An expectation value from energy bounds for a Coulomb-plus-quadratic potential in three dimensions

(a) A particle in three dimensions has H = −∇² + V with V = 2r² + 4/r (ħ²/2m = 1). E₀ is its lowest energy with angular momentum ℓ = 1. Enclose ⟨r²⟩₀, the average in the eigenstate of energy E₀.
(b) As in (a), with V = 4r² + 4/r.
(c) As in (a), with V = 9r² + 4/r.

Bounds are rounded outwards (lower ones down, upper ones up). Gaps and percentages come from the rounded numbers as printed.

(a) Writing ψ = rYf(r), with Y a spherical harmonic, makes f a radial function in 5 dimensions, with ∇²f = f″ + 4f′/r and weight r⁴.

If H + λO ≥ e, then E₀ + λ⟨O⟩₀ ≥ e. With an upper bound on E₀, each sign of λ bounds ⟨O⟩₀ from one side. Here O = r². The state f = e^(−a²r²/2) has ⟨rⁿ⁺²⟩/⟨rⁿ⟩ = (n + 5)/(2a²) and ⟨r⟩ = 8/(3√π·a), and kinetic energy 5a²/2. So ⟨H⟩ = 5a²/2 + 5/a² + 16a/(3√π), which has a minimum near a = 1.06, and a = 11/10 gives E₀ ≤ 121/40 + 500/121 + 88/(15√π) < 10.468. That decimal is used below.

For real W(r), integrating ‖f′ + Wf‖² by parts gives H = A†A + U, with A = d/dr + W and U = V + div W − W², where div W = W′ + 4W/r (it is enough to treat f that vanish near r = 0). As A†A ≥ 0, H ≥ inf U, and a number lies under U if the difference can be written with no negative term.

With λ = 1, V becomes 3r² + 4/r. For W = 17r/10 − 2/5,
  div W = 17/2 − 8/(5r) and W² = 289r²/100 − 34r/25 + 4/25
  U = 11r²/100 + 34r/25 + 417/50 + 12/(5r)
  r(U − 97/8) = 11r³/100 + 34r²/25 − 757r/200 + 12/5 = (r − 5/4)²(11r/100 + 9109/8000) + (3971/8000)(r − 85/76)² ≥ 0
so H + O ≥ 97/8 > 12.12. Hence ⟨O⟩₀ ≥ (97/8 − 10.468) = 1657/1000 > 1.65.

With λ = −1, V becomes r² + 4/r. For W = r − 2/5,
  div W = 5 − 8/(5r) and W² = r² − 4r/5 + 4/25
  U = 4r/5 + 121/25 + 12/(5r)
  r(U − 38/5) = 4r²/5 − 69r/25 + 12/5 = (4/5)(r − 69/40)² + 39/2000 ≥ 0
so H − O ≥ 38/5 = 7.6. Hence ⟨O⟩₀ ≤ (38/5 − 10.468)/(−1) = 717/250 < 2.87.

So 1.65 ≤ ⟨r²⟩₀ ≤ 2.87, a gap of 95% of the observable's standard deviation (1.28). Numerically (uncertified) ⟨r²⟩₀ ≈ 2.211. On the same scale the lower bound misses it by 44%, and the upper by 51%.

(b) The state f = e^(−a²r²/2) has ⟨rⁿ⁺²⟩/⟨rⁿ⟩ = (n + 5)/(2a²) and ⟨r⟩ = 8/(3√π·a), and kinetic energy 5a²/2. So ⟨H⟩ = 5a²/2 + 10/a² + 16a/(3√π), which has a minimum near a = 1.28, and a = 5/4 gives E₀ ≤ 125/32 + 32/5 + 20/(3√π) < 14.068. That decimal is used below.

With λ = 3, V becomes 7r² + 4/r. For W = 13r/5 − 2/5,
  div W = 13 − 8/(5r) and W² = 169r²/25 − 52r/25 + 4/25
  U = 6r²/25 + 52r/25 + 321/25 + 12/(5r)
  r(U − 351/20) = 6r³/25 + 52r²/25 − 471r/100 + 12/5 = (r − 1)²(6r/25 + 147/80) + (289/400)(r − 15/17)² ≥ 0
so H + 3O ≥ 351/20 = 17.55. Hence ⟨O⟩₀ ≥ (351/20 − 14.068)/3 = 1741/1500 > 1.160.

With λ = −1, V becomes 3r² + 4/r. For W = 17r/10 − 2/5,
  div W = 17/2 − 8/(5r) and W² = 289r²/100 − 34r/25 + 4/25
  U = 11r²/100 + 34r/25 + 417/50 + 12/(5r)
  r(U − 97/8) = 11r³/100 + 34r²/25 − 757r/200 + 12/5 = (r − 5/4)²(11r/100 + 9109/8000) + (3971/8000)(r − 85/76)² ≥ 0
so H − O ≥ 97/8 = 12.125. Hence ⟨O⟩₀ ≤ (97/8 − 14.068)/(−1) = 1943/1000 = 1.943.

So 1.160 ≤ ⟨r²⟩₀ ≤ 1.943, a gap of 88% of the observable's standard deviation (0.888). Numerically (uncertified) ⟨r²⟩₀ ≈ 1.5143. On the same scale the lower bound misses it by 40%, and the upper by 48%.

(c) The state f = e^(−a²r²/2) has ⟨rⁿ⁺²⟩/⟨rⁿ⟩ = (n + 5)/(2a²) and ⟨r⟩ = 8/(3√π·a), and kinetic energy 5a²/2. So ⟨H⟩ = 5a²/2 + 45/(2a²) + 16a/(3√π), which has a minimum near a = 1.60, and a = 8/5 gives E₀ ≤ 32/5 + 1125/128 + 128/(15√π) < 20.004. That decimal is used below.

With λ = 3, V becomes 12r² + 4/r. For W = 41r/12 − 5/12,
  div W = 205/12 − 5/(3r) and W² = 1681r²/144 − 205r/72 + 25/144
  U = 47r²/144 + 205r/72 + 2435/144 + 7/(3r)
  r(U − 89/4) = 47r³/144 + 205r²/72 − 769r/144 + 7/3 = (r − 1)²(47r/144 + 5/6) + (8/3)(r − 3/4)² ≥ 0
so H + 3O ≥ 89/4 = 22.25. Hence ⟨O⟩₀ ≥ (89/4 − 20.004)/3 = 1123/1500 > 0.748.

With λ = −3, V becomes 6r² + 4/r. For W = 12r/5 − 2/5,
  div W = 12 − 8/(5r) and W² = 144r²/25 − 48r/25 + 4/25
  U = 6r²/25 + 48r/25 + 296/25 + 12/(5r)
  r(U − 82/5) = 6r³/25 + 48r²/25 − 114r/25 + 12/5 = (r − 1)²(6r/25 + 12/5) ≥ 0
so H − 3O ≥ 82/5 = 16.4. Hence ⟨O⟩₀ ≤ (82/5 − 20.004)/(−3) = 901/750 < 1.202.

So 0.748 ≤ ⟨r²⟩₀ ≤ 1.202, a gap of 78% of the observable's standard deviation (0.581). Numerically (uncertified) ⟨r²⟩₀ ≈ 0.9775. On the same scale the lower bound misses it by 40%, and the upper by 39%.